Exactly solvable pieces for the spin-3/2 Heisenberg model on a bond-depleted square lattice, J = (1, −1/3, 1/4)

Spins 3/2 sit on an infinite square lattice with 1/4 of its bonds removed. Its 2D cell has four sites (A, B1, B2, C), and B1(1,0) is B1 shifted by (1,0) cells. Each cell's six bonds form three symmetry classes:
class 1, J₁ = 1: A–B1, A–B2 (making three-site paths)
class 2, J₂ = −1/3: B1–C, B2–C (making three-site paths)
class 3, J₃ = 1/4: A–B1(1,0), A–B2(0,1) (making three-site paths)
H = Σ J Sᵢ·Sⱼ counts each bond once, with ħ = 1. Bound the ground-state energy per site, e.

Decimal bounds are rounded outwards (lower ones down, upper ones up). Gaps and percentages come from the printed numbers.

Let cₖ be the mean of ⟨S·S⟩ over class k. The classes have 1/2, 1/2 and 1/2 bonds per site, so e = (1/2)c₁ − (1/6)c₂ + (1/8)c₃. An operator inequality on a small piece, averaged over its symmetry copies, constrains c₁, c₂ and c₃ in any state. Minimizing e under such constraints gives a lower bound. A piece's sites are numbered as listed, and a sum of spins shares its letter with its quantum number.

Single bonds allow −15/4 ≤ c₁, c₂, c₃ ≤ 9/4, so e ≥ −87/32, with the optimum c = (−15/4, 9/4, −15/4).

Stars.
(a) On the two-arm star {A, B1, B2}, K = S₂+S₃ and T = S₁+K give S₁·K = (1/2)T(T+1) − (1/2)K(K+1) − 15/8, with minimum −6 at (K, T) = (3, 3/2) (next −9/2 at (2, 1/2), then −7/2 at (3, 5/2)). Its two bonds of class 1 give 2c₁ ≥ −6, which the last optimum's −15/2 violates.
(b) On the three-arm star {A, B1, B2, B1(1,0)}, K = S₂+S₃+S₄ and T = S₁+K give S₁·K = (1/2)T(T+1) − (1/2)K(K+1) − 15/8, with minimum −33/4 at (K, T) = (9/2, 3) (next −27/4 at (7/2, 2), then −21/4 at (5/2, 1)). Its bonds 1–2, 1–3 (class 1) and 1–4 (class 3) give 2c₁ + c₃ ≥ −33/4, which the last optimum's −45/4 violates.
By c₂ ≤ 9/4, (a) and (b), e = (1/6)(−c₂) + (1/8)(2c₁) + (1/8)(2c₁ + c₃) ≥ −3/8 − 3/4 − 33/32 = −69/32, now at c = (−3, 9/4, −9/4).

Complete multipartite pieces gain nothing, as c = (−3, 9/4, −9/4) still satisfies the one inequality kept for these pieces: 2c₁ + 2c₂ ≥ −12, from equal weights on the square {A, C, B1, B2} (opposite corners first).

Trial states give upper bounds.
Put B1, B2 and C down and A up in every cell. Then 2 of 2, 0 of 2 and 2 of 2 bonds are antiparallel, so c = (−9/4, 9/4, −9/4) and e ≤ −57/32 = −1.78125.
On each antiparallel bond of class 1, with i up and j down, now apply exp(−2iθ SˣᵢSʸⱼ), and write s = sin θ, u = cos θ. These gates commute, and a partner of spin S shortens a site's mean spin by u^(2S). Summing 2S over a site's partners gives m = 6 (A), 3 (B1, B2) and 0 (C). With g = uᵐ⁻¹, a gated bond's ⟨S·S⟩ is multiplied by gᵢgⱼ + s(gᵢ + gⱼ), and any other's by u^(2S) for each partner that its ends don't share:
  c₁ = −(9/4)u⁷ − (9/4)su² − (9/4)su⁵
  c₂ = (9/4)u³
  c₃ = −(9/4)u⁹
At s = 0.18, c ≈ (−2.7699, 2.1415, −1.9401) and e ≤ −1.9843.
Or isolate the two-arm star {A, B1, B2}, repeated in every cell, and leave the other spin unpolarized. Rotation-averaged ground states make all other bonds vanish. On {A, B1, B2}, the levels are those of (a). So e ≤ (−6)/4 = −3/2 = −1.5.

Each row keeps the pieces above it, except in the last column. Gaps run from the exact fractions above to the −1.9843 of the gated state, relative to its magnitude.
pieces added | inequalities kept for these pieces (the strongest for each left side) | e ≥ | gap | e ≥ from these and single bonds
single bonds | 6 | −2.7188 | 37% | −2.7188
stars | 9 | −2.1563 | 8.7% | −2.1563
complete multipartite pieces | 1 | −2.1563 | 8.7% | −2.7188
Of the inequalities kept in all rows together, seven aren't printed above, as no bound in the table needs them.

So −2.1563 ≤ e ≤ −1.9843. The gated state leaves slack 0.1085 in c₂ ≤ 9/4, 0.4602 in (a) and 0.7701 in (b). Multiplied by 1/6, 1/8 and 1/8, that is 11%, 33% and 56% of the gap of 0.1720. With e ≤ −1.9843, single bonds and the lettered inequalities force −3.000 ≤ c₁ ≤ −2.312; c₂ ≥ 1.218; −3.626 ≤ c₃ ≤ −0.874. Separable pairs have c₁ ≥ −9/4, so there are entangled bonds in class 1.